A dilute three-dimensional Bose gas with one repulsive step

Spinless bosons fill space, with ħ = mass = 1 and a pair potential v(r) that is 16 up to r = 1 and 0 beyond. We bound the ground-state energy per particle, e, in the thermodynamic limit, at the densities n = 0.00001, n = 2×10⁻⁷, n = 10⁻⁹ and n = 2×10⁻¹⁷.

Bounds on e are rounded outwards (lower ones down, upper ones up), and the gaps between them come from the printed numbers. Each k² is rounded down.

Solve ∇²f = vf outwards, with sinh(κr)/r and cosh(κr)/r, κ = √v: κ = 4 gives f′/f = 3.003 at r = 1. Matching 1 − a/r gives the scattering length a = 3.003/4.003 = 0.7502. Energies marked * are in units of the dilute limit, 2πna. The mean field would give e* ≤ 7.110.

Dyson's lemma. If −∇²f + vf = k²f has f > 0 and f′ ≥ 0 up to R, then integrating along rays in the other particles' Voronoi cells gives H ≥ k²X/2, where X counts the particles with a neighbour within R. The others form a packing, so their share is at most √2/(nR³) (Hales), and e ≥ k²(1 − share)/2.

From above, take such an f with f′(b) just above 0, scaled to 1 from b on. Its product over pairs has e = (n/2)∫g(v − ½∇²ln f) (Jackson–Feenberg). The bracket is nonnegative, and as f ≤ 1 the pair distribution obeys g ≤ f²/(1 − h)², with h = n∫(1 − f²). So e ≤ e₂/(1 − h)², where e₂ = (n/2)∫(f′² + vf²).

Quantity | n = 0.00001 | n = 2×10⁻⁷ | n = 10⁻⁹ | n = 2×10⁻¹⁷
na³ | 4.22×10⁻⁶ | 8.44×10⁻⁸ | 4.22×10⁻¹⁰ | 8.44×10⁻¹⁸
R | 66 | 230 | 1300 | 550000
k² | 0.00000799 | 1.86×10⁻⁷ | 1.02×10⁻⁹ | 1.35×10⁻¹⁷
packed share | 0.492 | 0.581 | 0.644 | 0.425
e* ≥ | 0.0430 | 0.0413 | 0.0385 | 0.0411
b | 20 | 80 | 500 | 200000
h | 0.00769 | 0.00243 | 0.000473 | 1.51×10⁻⁶
e₂* | 1.0468 | 1.01136 | 1.0018 | 1.0000
e* ≤ | 1.0631 | 1.0163 | 1.0028 | 1.0001

Cells (Lieb–Yngvason). In Neumann cells of side ℓ, keep a share η of the kinetic energy, with gap Δ = ηπ²/(2ℓ²), and turn the rest into UX, with U = (1 − η)k²/2. In the constant state |0⟩ of p particles, let q be the chance that a pair is within R, and q₀ ≤ 1 its value without walls. Then ⟨X⟩ ≥ x = p(q/q₀)(1 − (1 − q₀)^(p−1)), and counting pairs gives ⟨X²⟩/⟨X⟩ ≤ w = min(p, p(p − 1)q[2 + (p − 2)(4q₀ + (p − 3)q)]/x). Since X ≥ X|0⟩⟨0|X/⟨X⟩, the cell's energy Eₚ is at least the smaller root of E² − (Δ + Uw)E + ΔUx, and E₁ = 0. If Eₚ ≥ μp − c up to a p at which Eₚ ≥ μp, superadditivity extends that to all p, and e ≥ μ − c/(nℓ³). The tables show a few p, and their x, w and Eₚ* use unrounded inputs.

n = 0.00001: ℓ = 67, R = 22, k² = 0.000225 and η = 0.43 give Δ* = 10.0, U* = 1.36 and q = 0.09941. Take μ* = 0.3458.
p | 2 | 6 | 10
x | 0.1988 | 2.220 | 5.123
w | 2.000 | 6.000 | 10.00
Eₚ* | 0.2164 | 1.854 | 3.466
Eₚ* − μ*p | −0.4752 | −0.2208 | 0.008
The worst of all p ≤ 10 is p = 2, so e* ≥ 0.3458 − 0.4752/3.00763, which certifies 0.187.

n = 2×10⁻⁷: ℓ = 270, R = 74, k² = 0.00000565 and η = 0.32 give Δ* = 23.0, U* = 2.04 and q = 0.06205. Take μ* = 0.5304.
p | 2 | 4 | 10 | 16
x | 0.1241 | 0.6822 | 4.000 | 8.536
w | 2.000 | 3.071 | 10.00 | 16.00
Eₚ* | 0.2165 | 1.137 | 4.866 | 8.487
Eₚ* − μ*p | −0.8443 | −0.9846 | −0.438 | 0.0006
The worst of all p ≤ 16 is p = 4, so e* ≥ 0.5304 − 0.9846/3.9366, which certifies 0.280.

n = 10⁻⁹: ℓ = 1800, R = 350, k² = 5.26×10⁻⁸ and η = 0.17 give Δ* = 54.9, U* = 4.63 and q = 0.02449. Take μ* = 0.8465.
p | 2 | 3 | 6 | 12 | 17
x | 0.04899 | 0.1447 | 0.6909 | 2.779 | 5.324
w | 2.000 | 2.156 | 2.964 | 6.326 | 11.25
Eₚ* | 0.1947 | 0.5721 | 2.664 | 9.454 | 14.66
Eₚ* − μ*p | −1.4983 | −1.9674 | −2.415 | −0.704 | 0.2695
The worst of all p ≤ 17 is p = 6, so e* ≥ 0.8465 − 2.415/5.832, which certifies 0.432.

n = 2×10⁻¹⁷: ℓ = 1.5×10⁶, R = 78000, k² = 4.74×10⁻¹⁵ and η = 0.048 give Δ* = 1120, U* = 23.9 and q = 0.0005551. Take μ* = 1.612.
p | 2 | 33 | 66 | 164 | 262
x | 0.001110 | 0.5809 | 2.337 | 14.15 | 35.20
w | 2.000 | 2.613 | 4.472 | 17.68 | 43.14
Eₚ* | 0.02548 | 13.32 | 53.37 | 306.8 | 612.0
Eₚ* − μ*p | −3.19852 | −39.876 | −53.022 | 42.432 | 189.656
The worst of all p ≤ 262 is p = 66, so e* ≥ 1.612 − 53.022/67.5, which certifies 0.826.

Result | n = 0.00001 | n = 2×10⁻⁷ | n = 10⁻⁹ | n = 2×10⁻¹⁷
e* ≥, cells reoptimized for Temple's Ux(Δ − Uw)/(Δ − Ux) | 0.162 | 0.248 | 0.413 | 0.824
best gap/upper bound | 82% | 72% | 57% | 17%